7 to 27 fermions held together by a logarithmic potential

N identical fermions move in the three-dimensional continuum at zero total momentum, with H = Σpᵢ²/2m + Σv(rᵢⱼ) over all pairs and v(r) = ln r. Units are ħ = m = 1. They have four spin states. Bound the bottom E of the spectrum when these hold 2 + 2 + 2 + 1, 3 + 3 + 3 + 3 or 7 + 7 + 7 + 6 particles.

Bounds are rounded outwards (lower ones down, upper ones up), with each boson energy in the summary rounded up. Gaps come from the printed numbers.

Pairs. At zero total momentum H is the sum over pairs of ap² + v with a = 2/N (Hall–Post), so an even pair is above that operator's lowest even level, and an odd pair above its lowest odd one. Even pairs outnumber odd ones by at most Σ(column − row) over the Young diagram whose columns are the spin populations.
Stars. H is also half the sum, over each choice of a central particle, of the others moving independently around it in ap² + v with a = 1/(N − 1) (Lévy-Leblond). They must fill its levels by Pauli's rule. Let Fₙ be the sum of the lowest n states; labels such as 1p count the levels within a partial wave. A spin state with n particles then contributes [(N − n)Fₙ + nFₙ₋₁]/2.
Upper bounds come from determinants of oscillator orbitals, the lowest being exp(−r²/2s), filled in the order x, y, z, xx, xy, xz, yy, …. With Q quanta, their internal kinetic energy is (Q + (3/2)(N − 1))/2s, and their potential energy is a sum of Talmi integrals Iₖ, the means of v in the densities r²ᵏ exp(−r²/2s). As v is concave in r², any tangent α + λr² lies above it, and that solvable problem bounds E from the same side (envelope theory).

N = 2 + 2 + 2 + 1. At a = 2/7 the even and odd levels are at least 0.417 and 1.014. The diagram gives 6, so on average at least 7.5 of the 21 pairs are odd, and E ≥ 13.5 × 0.417 + 7.5 × 1.014 ≥ 13.23. At a = 1/6 the lowest states are at or above 0.148 (1s) and 0.745 (1p ×3), so E ≥ 7.5 F₂ + 6 F₁ = 7.5 × 0.893 + 6 × 0.148 ≥ 7.58. The determinant has Q = 3 and ⟨H⟩ = 6/s + (51/4)I₀ + 6I₁ + (9/4)I₂. At s = 0.571, I₀, I₁, … ≈ 0.08464, 0.4180, 0.6180, so ⟨H⟩ ≈ 10.51 + 4.98 and E ≤ 15.49. The tangent at r = 1.51 has α ≈ −0.08789 and λ ≈ 0.2193, so E ≤ 21α + 12√(14λ) ≤ 19.19.

N = 3 + 3 + 3 + 3. At a = 1/6 the even and odd levels are at least 0.1484 and 0.7452. The diagram gives 6, so at least 30 of the 66 pairs are odd, and E ≥ 36 × 0.1484 + 30 × 0.7452 ≥ 27.69. At a = 1/11 the lowest states are at or above −0.1547 (1s) and 0.4421 (1p ×3), so E ≥ 18 F₃ + 6 F₂ = 18 × 0.7295 + 6 × 0.2874 ≥ 14.85. The determinant has Q = 8 and ⟨H⟩ = 12.25/s + 30I₀ + 24I₁ + 12I₂. At s = 0.371, I₀, I₁, … ≈ −0.1310, 0.2024, 0.4024, so ⟨H⟩ ≈ 33.02 + 5.76 and E ≤ 38.78. The tangent at r = 1.29 has α ≈ −0.2454 and λ ≈ 0.3005, so E ≤ 66α + 24.5√(24λ) ≤ 49.60.

N = 7 + 7 + 7 + 6. At a = 2/27 the even and odd levels are at least −0.2571 and 0.3397. The diagram gives −39, so at least 195 of the 351 pairs are odd, and E ≥ 156 × (−0.2571) + 195 × 0.3397 ≥ 26.1. At a = 1/26 the lowest states are at or above −0.5848 (1s), 0.0120 (1p ×3), 0.2183 (2s) and 0.3842 (1d ×5), so E ≥ 30 F₇ + 21 F₆ + 3 F₅ = 30 × 0.4379 + 21 × 0.0537 + 3 × (−0.3305) ≥ 13.2. The determinant has Q = 34 and ⟨H⟩ = 36.5/s + (1593/16)I₀ + (1139/8)I₁ + 37I₂ + (365/8)I₃ + (423/16)I₄. At s = 0.208, I₀, I₁, … ≈ −0.42029, −0.086957, 0.11304, 0.25590, 0.36701, so ⟨H⟩ ≈ 175.48 − 28.66 and E ≤ 146.9. The tangent at r = 1.08 has α ≈ −0.4230 and λ ≈ 0.4287, so E ≤ 351α + 73√(54λ) ≤ 202.8.

Summary. The first bound puts every pair in the even level. The gap is between the best lower bound and the upper one, relative to the trial state's kinetic energy.
N | no Pauli rule | parity | stars | upper bound | gap
2 + 2 + 2 + 1 | 8.75 | 13.23 | 7.58 | 15.49 | 22% (parity)
3 + 3 + 3 + 3 | 9.79 | 27.69 | 14.85 | 38.78 | 34% (parity)
7 + 7 + 7 + 6 | −90.3 | 26.1 | 13.2 | 146.9 | 69% (parity)
Subtracting the energy of a Gaussian state of as many bosons proves that antisymmetry costs at least 13.23 − 9.27 = 3.96 for N = 7, 27.69 − 11.34 = 16.35 for N = 12 and 26.1 + 82.0 = 108.1 for N = 27.